Weighted Anderson clusters for the spin-(1, 1, ½, ½) Heisenberg ladder with alternating rungs

Each cell n ∈ ℤ has spins aₙ, bₙ, cₙ and dₙ of lengths 1, 1, ½ and ½ (ħ = 1), and

H = Σₙ [−aₙ·cₙ − bₙ·dₙ − cₙ·aₙ₊₁ − dₙ·bₙ₊₁ + 0.5 aₙ·bₙ + 2 cₙ·dₙ].

Bound the ground-state energy per cell, e, by sharing each coupling among its copies in a finite cluster, equally and then optimally.

Gaps and percentage ranges come from the printed, rounded bounds, and the ranges are rounded outwards (lower ends down, upper ends up).

If the translates of K add up to H, then e is at least K's lowest level. All bounds are verified and rounded outwards. On the consecutive sites a₁, b₁, c₁, d₁, a₂, b₂ (written a₁…b₂), equal shares give

K = −a₁·c₁ − b₁·d₁ − c₁·a₂ − d₁·b₂ + (1/4) (a₁·b₁ + a₂·b₂) + 2 c₁·d₁.

The lowest sectors of K begin at −3.6715 for total spin 0 (9 multiplets), −3.498 for 1 (21), −3.168 for 2 (21) and −2.671 for 3 (13). The lowest is a root of 8λ⁴ + 6λ³ − 93λ² + 15λ + 152. So e ≥ −3.672.

On a₁…c₂, equal shares give

K = −(1/2) (a₁·c₁ + a₂·c₂) − b₁·d₁ − c₁·a₂ − d₁·b₂ + (1/4) (a₁·b₁ + a₂·b₂) + 2 c₁·d₁.

The lowest sectors of K begin at −3.645 for total spin ½ (30 multiplets), −3.457 for 3/2 (42), −3.137 for 5/2 (34) and −2.663 for 7/2 (18). So e ≥ −3.645.

The lowest multiplet has ⟨a₁·c₁⟩ = 0.42 and ⟨a₂·c₂⟩ = 0.48; ⟨a₁·b₁⟩ = −1.70 and ⟨a₂·b₂⟩ = −1.60. To first order, moving part of a positive coupling to a copy with a higher mean, or of a negative coupling to a copy with a lower mean, raises the level. Optimizing and rounding gives

K = −0.7 a₁·c₁ − 0.3 a₂·c₂ − b₁·d₁ − c₁·a₂ − d₁·b₂ + 0.1 a₁·b₁ + 0.4 a₂·b₂ + 2 c₁·d₁.

The lowest sectors of K begin at −3.634 for total spin ½, −3.487 for 3/2, −3.212 for 5/2 and −2.775 for 7/2. So e ≥ −3.634.

Matrix-product states of bond dimension χ give e ≤ −3.403 (χ = 2), −3.511 (χ = 4), −3.539 (χ = 8), −3.545 (χ = 16) and −3.546 (χ = 32 to 48). For 10 of the 20 clusters tried, picked by their results, the table has the lower bound with equal shares, that level's total spin, and the bound with optimized shares. A gap is the distance to −3.546 as a fraction of |e| ≈ 3.546.

cluster | spins | states | equal shares | total spin | gap | optimized | gap | time
c₁…d₂ | 6 | 144 | −3.771 | 0 | 6.3% | −3.771 | 6.3% | 0.03 s
b₁…c₂ | 6 | 216 | −3.709 | ½ | 4.6% | −3.709 | 4.6% | 0.02 s
d₁…a₃ | 6 | 216 | −3.709 | ½ | 4.6% | −3.709 | 4.6% | 0.02 s
a₁…b₂ | 6 | 324 | −3.672 | 0 | 3.6% | −3.672 | 3.6% | 0.02 s
a₁…c₂ | 7 | 648 | −3.645 | ½ | 2.8% | −3.634 | 2.5% | 0.06 s
a₁…d₂ | 8 | 1296 | −3.714 | 0 | 4.7% | −3.633 | 2.5% | 0.2 s
c₁…c₃ | 9 | 2592 | −3.679 | ½ | 3.8% | −3.612 | 1.9% | 0.2 s
a₁…a₃ | 9 | 3888 | −3.619 | 1 | 2.1% | −3.594 | 1.4% | 0.2 s
a₁…b₃ | 10 | 11664 | −3.619 | 0 | 2.1% | −3.592 | 1.3% | 1 s
b₁…d₃ | 11 | 15552 | −3.627 | 1 | 2.3% | −3.584 | 1.1% | 1 s

So −3.584 ≤ e ≤ −3.546. The lower bound comes from the row b₁…d₃, whose shares are listed below. The cluster c₁…d₂, which cuts a₁·c₁, b₁·d₁ on the left and c₂·a₃, d₂·b₃ on the right, leaves an optimized gap of 0.225, which is 1.8 times the 0.126 of a₁…b₂, which cuts c₀·a₁, d₀·b₁ on the left and a₂·c₂, b₂·d₂ on the right. On c₁…c₃ optimizing gains 0.067. With the rest kept equal, reweighting aₙ·cₙ, cₙ·aₙ₊₁ and dₙ·bₙ₊₁ alone recovers 11% of the unrounded gain; aₙ·bₙ alone, under 0.1%; cₙ·dₙ alone, 53% (separate gains need not add up).

On b₁…d₃, the rounded shares below, listed from left to right, prove e ≥ −3.584. At the optimum, some state of the lowest level gives all copies of a term one mean. The means are uncertified.

term | copies' means at equal shares | new shares | common mean at the optimum | trial state
aₙ·cₙ | 0.42, 0.40 | −0.92, −0.08 | 0.427 | 0.412
bₙ·dₙ | 0.40, 0.42, 0.40 | −0.45, −0.43, −0.12 | 0.424 | 0.412
cₙ·aₙ₊₁ | 0.44, 0.44 | −0.45, −0.55 | 0.426 | 0.412
dₙ·bₙ₊₁ | 0.44, 0.44 | −0.41, −0.59 | 0.426 | 0.412
aₙ·bₙ | −1.63, −1.67 | 0.34, 0.16 | −1.630 | −1.641
cₙ·dₙ | −0.54, −0.50, −0.61 | 0.65, 1.29, 0.06 | −0.533 | −0.538

The classical energy is −3, so fluctuations deepen it by 18.2 to 19.5%. Linear spin-wave theory gives −3.3949, above [−3.584, −3.546].

With coupling J on cₙ·dₙ, the cluster a₁…c₂ has these rounded best shares. The upper bounds use χ ≤ 16.

J | equal-share bound | shares of aₙ·cₙ | aₙ·bₙ | e ≥ | e ≤
0.5 | −2.926 | −0.5, −0.5 | 0.15, 0.35 | −2.921 | −2.841
1 | −3.142 | −0.6, −0.4 | 0.15, 0.35 | −3.137 | −3.049
3 | −4.217 | −0.8, −0.2 | 0.1, 0.4 | −4.196 | −4.116
4 | −4.837 | −0.8, −0.2 | 0.1, 0.4 | −4.803 | −4.733